Contact forces on a line: energy bounds for AAABBB with masses 1 : 2

Particles on a continuous line, at zero total momentum, have H = Σpᵢ²/2mᵢ − Σgᵢⱼ δ(xᵢ − xⱼ), with ħ = 1, masses m_A = 1 and m_B = 2, and couplings g_AA = −1, g_AB = 1 and g_BB = 3. Like particles are bosons. Bound the bottom E of the spectrum of AAABBB, and test its stability.

Bounds given as decimals are rounded outwards (lower ones down, upper ones up), and decimal values of ε down. Percentages come from the printed numbers.

Pairs. If the kinetic energy is shared out as Σaᵢⱼpᵢⱼ², with pᵢⱼ conjugate to xᵢ − xⱼ, each attractive pair contributes at least −g²/4a. With μ the reduced mass, the naive a = 1/(10μ) drops the pairs' overall motion, and Hall and Post's a = (mᵢ + mⱼ)/(2μΣm) does not. Their optimized version also mixes spectators' momenta into each pᵢⱼ (particles are numbered alphabetically). Percentages are gaps to the best upper bound, relative to its size.
The attractive pairs AB and BB get a = (3/20, 1/10) and E ≥ 9 × (−5/3) + 3 × (−45/2) = −165/2 (244%), or a = (1/4, 2/9) and E ≥ 9 × (−1) + 3 × (−81/8) = −315/8 (64%). With p₁₄ = (p₁ − p₄)/2 − (9/25)(p₂ + p₃) − (29/75)(p₅ + p₆) and p₄₅ = (p₄ − p₅)/2, the shares can be a = (0.2253, 0.3217), rounded down, and E ≥ −30.97 (29%).

Orderings. Cut space into the orderings of the particles, and split each contact's g into shares y and y′ for the two orderings that meet there. In one ordering, give the particles numbers u that step up by y from left to right. Completing the squares |∂ᵢΨ + 2mᵢuᵢΨ|², with Σmu shifted to 0, absorbs those shares and leaves the energy ε = −2[Σmu² − (Σmu)²/Σm], so E ≥ min ε. One choice is y = g/2. Another is Barta's, 2mᵢuᵢ = −∂ᵢ ln ψ for ψ = exp(−Σκᵢⱼ|xᵢ − xⱼ|) with κ = μg, and then ε is ψ's local energy. Mirror images are counted together.
Here κ = −1/2 (AA), 2/3 (AB) and 3 (BB).
ordering | ε for y = g/2 | 2mu from ψ | its ε
AAABBB | −28 | −1, −2, −3, −4, 2, 8 | −28
AABABB | −172/9 | −1, −2, −16/3, −5/3, 2, 8 | −28
AABBAB | −202/9 | −1, −2, −16/3, 2/3, −1/3, 8 | −232/9
AABBBA | −38 | −1, −2, −16/3, 2/3, 20/3, 1 | −64/3
ABAABB | −112/9 | −1, −20/3, −2/3, −5/3, 2, 8 | −272/9
ABABAB | −13 | −1, −20/3, −2/3, 2/3, −1/3, 8 | −28
ABABBA | −232/9 | −1, −20/3, −2/3, 2/3, 20/3, 1 | −212/9
ABBAAB | −142/9 | −1, −20/3, −2/3, 2/3, −1/3, 8 | −28
BAAABB | −8 | −8, 1/3, −2/3, −5/3, 2, 8 | −104/3
BAABAB | −52/9 | −8, 1/3, −2/3, 2/3, −1/3, 8 | −292/9
Halving is limited by AABBBA, where u = (0, −1/2, 0, 3/2, 3, 7/2) and E ≥ −2[35 − 12²/9] = −38 (59%). Barta's choice is limited by BAAABB, and gives E ≥ −104/3 (45%).

Best shares. Maximizing min ε, with y + y′ ≥ g at each contact, is a convex problem, whose solution is rounded here. The last column compares its multipliers with the orderings' probabilities in the best one-term trial state, each rounded so that they add up to 1.
ordering | y | ε | probability
AAABBB | −0.5, −0.5, 0.14, 1.5, 1.5 | −24.20 | 0.162 / 0.108
AABABB | −0.5, −0.33, 0.86, 0.83, 1.5 | −24.37 | 0.091 / 0.073
AABBAB | −0.5, −0.32, 1.5, 0.17, 1.54 | −24.11 | 0.102 / 0.087
AABBBA | −0.5, −0.2, 1.5, 1.5, −0.54 | −24.22 | 0.349 / 0.420
ABAABB | −0.75, 1.33, −0.5, 0.96, 1.5 | −24.20 | 0.037 / 0.032
ABABAB | −0.77, 1.32, 0.35, 0.04, 1.66 | −24.29 | 0.042 / 0.039
ABABBA | −0.68, 1.2, 0.5, 1.5, −0.66 | −24.30 | 0.159 / 0.187
ABBAAB | −0.76, 1.5, 0.65, −0.5, 1.68 | −24.27 | 0.041 / 0.039
BAAABB | 1.75, −0.5, −0.5, 1.09, 1.5 | −24.30 | 0.008 / 0.007
BAABAB | 1.77, −0.5, 0.5, −0.09, 1.76 | −24.07 | 0.009 / 0.008
So E ≥ −24.37, and with six decimals in y, E ≥ −24.24 (1.2%, 0.1 s).

Upper bounds. The state exp(−Σ c × gap between neighbours) is continuous if each rate c depends only on the two groups that the gap separates, and an ordering then has weight Π1/c, as does its mirror image.
Barta's ψ has c = 1 (A|AABBB), 8 (B|AAABB), 3 (AA|ABBB), 23/3 (AB|AABB), 10 (BB|AAAB), 6 (AAA|BBB) and 25/3 (AAB|ABB), and the weighted mean of its ε gives E ≤ −23.48. Rates (1.6, 7.7, 3.6, 8.1, 9.7, 5.9, 8.7) give −23.91, and a sum of six such terms gives −23.95 (4.0 s).

Result. The same method bounds the fragments, whose energies are the break-up thresholds. For the whole cluster, −24.24 ≤ E ≤ −23.95. The thresholds obey E(AABBB) ≥ −22.90, E(ABBB) + E(AA) ≥ −20.88, E(BBB) + E(AAA) ≥ −18.00 and E(AAABB) ≥ −7.06, and the rest are no lower than the last, so AAABBB is stable by at least 1.0.